Four strictly correlated electrons in a row of four model atoms

On a continuous line, the density ρ is a sum of normalized peaks, with weights 1 for exp(−3|x|), 1 for exp(−1.5|x − 3|), 1 for exp(−2|x − 6|) and 1 for exp(−|x − 11|). Pairs at distance d repel with w = 1/d. V is the least mean repulsion of any plan, a joint distribution of the four positions with density ρ.

Bounds on the repulsion are rounded outwards (lower ones down, upper ones up), but the terms of a sum to the nearest. Gaps come from the printed numbers.

Let N(x) be the mean number to the left of x. For falling, convex w, Seidl's plan is optimal (Colombo, De Pascale and Di Marino): draw t uniformly from (0, 1), and put the electrons where N(x) = t, t + 1, t + 2 and t + 3. It keeps the count in every interval as steady as whole numbers allow. Here the electrons' territories meet at x = 1.00, 4.71 and 7.68.

To bound its energy, cut t into K equal slices. Since w is convex, a pair's mean repulsion in a slice is at least w at its mean distance (Jensen), and at most the chord of w there, drawn across all distances that the positions' ranges allow (w at the least, if they are unbounded). For K = 5, with the chords from unrounded positions:
t | ranges of the positions | mean positions | repulsion ≥ | ≤
0 to 0.2 | −∞ to −0.31, 1.00 to 2.39, 4.71 to 5.56, 7.68 to 10.08 | −0.65, 1.85, 5.22, 9.22 | 0.4000 + 0.1704 + 0.1013 + 0.2967 + 0.1357 + 0.2500 ≥ 1.354 | 1.872
0.2 to 0.4 | −0.31 to −0.08, 2.39 to 2.85, 5.56 to 5.89, 10.08 to 10.78 | −0.18, 2.65, 5.75, 10.47 | 0.3534 + 0.1686 + 0.0939 + 0.3226 + 0.1279 + 0.2119 ≥ 1.278 | 1.293
0.4 to 0.6 | −0.08 to 0.07, 2.85 to 3.15, 5.89 to 6.11, 10.78 to 11.22 | −0.004, 2.998, 6.002, 11.000 | 0.3331 + 0.1665 + 0.0909 + 0.3329 + 0.1250 + 0.2001 ≥ 1.248 | 1.255
0.6 to 0.8 | 0.07 to 0.29, 3.15 to 3.60, 6.11 to 6.45, 11.22 to 11.92 | 0.168, 3.347, 6.264, 11.530 | 0.3146 + 0.1640 + 0.0880 + 0.3428 + 0.1222 + 0.1899 ≥ 1.221 | 1.235
0.8 to 1 | 0.29 to 1.00, 3.60 to 4.71, 6.45 to 7.68, 11.92 to ∞ | 0.54, 4.06, 6.86, 12.92 | 0.2841 + 0.1582 + 0.0808 + 0.3571 + 0.1129 + 0.1650 ≥ 1.158 | 1.359

Averaging over the slices, with the last upper bound standing for V in gap/V:
K | V ≥ | V ≤ | gap/V | time
1 | 1.24 | no bound | – | 0.01 s
2 | 1.24 | 1.92 | 54% | 0.02 s
5 | 1.2518 | 1.4028 | 12% | 0.04 s
20 | 1.2539 | 1.2691 | 1.2% | 0.1 s
100 | 1.25427 | 1.25562 | 0.11% | 0.7 s
500 | 1.254348 | 1.254516 | 0.013% | 3 s

The dual certificate is the Kantorovich potential u, whose slope at x is the leftward force from the other electrons when one is at x. With u(−∞) = 0, uncertified and from unrounded positions:
x | ρ | N(x) | the others | u′ | u
−1 | 0.077 | 0.026 | 1.3, 4.9, 8.2 | 0.23 | 0.78
0 | 1.5 | 0.506 | 3.0, 6.0, 11.0 | 0.15 | 0.97
1 | 0.11 | 1.000 | −3.5, 4.7, 7.7 | 0.05 | 1.09
2 | 0.17 | 1.111 | −0.5, 5.3, 9.5 | −0.05 | 1.01
3 | 0.75 | 1.501 | 0.0, 6.0, 11.0 | 0.02 | 1.00
4 | 0.19 | 1.898 | 0.5, 6.8, 12.6 | 0.06 | 1.04
5 | 0.17 | 2.044 | −0.8, 1.5, 8.6 | −0.03 | 1.08
6 | 1.0 | 2.498 | 0.0, 3.0, 11.0 | −0.10 | 1.01
7 | 0.15 | 2.940 | 0.6, 4.3, 13.1 | −0.13 | 0.89
8 | 0.044 | 3.015 | −1.2, 1.2, 4.8 | −0.13 | 0.76
9 | 0.070 | 3.066 | −0.7, 1.7, 5.1 | −0.10 | 0.65
10 | 0.18 | 3.184 | −0.3, 2.3, 5.5 | −0.08 | 0.56
11 | 0.50 | 3.500 | 0.0, 3.0, 6.0 | −0.06 | 0.49
12 | 0.18 | 3.816 | 0.3, 3.6, 6.5 | −0.05 | 0.43
13 | 0.068 | 3.932 | 0.6, 4.2, 6.9 | −0.05 | 0.38
14 | 0.025 | 3.975 | 0.8, 4.5, 7.3 | −0.04 | 0.34

Moving the peaks, with their shapes fixed (K = 200):
centres | V ≥ | V ≤
0, 1.5, 3, 5.5 | 2.43138 | 2.43238
0, 2.25, 4.5, 8.25 | 1.66299 | 1.66369
0, 4.5, 9, 16.5 | 0.83640 | 0.83683
0, 6, 12, 22 | 0.62644 | 0.62695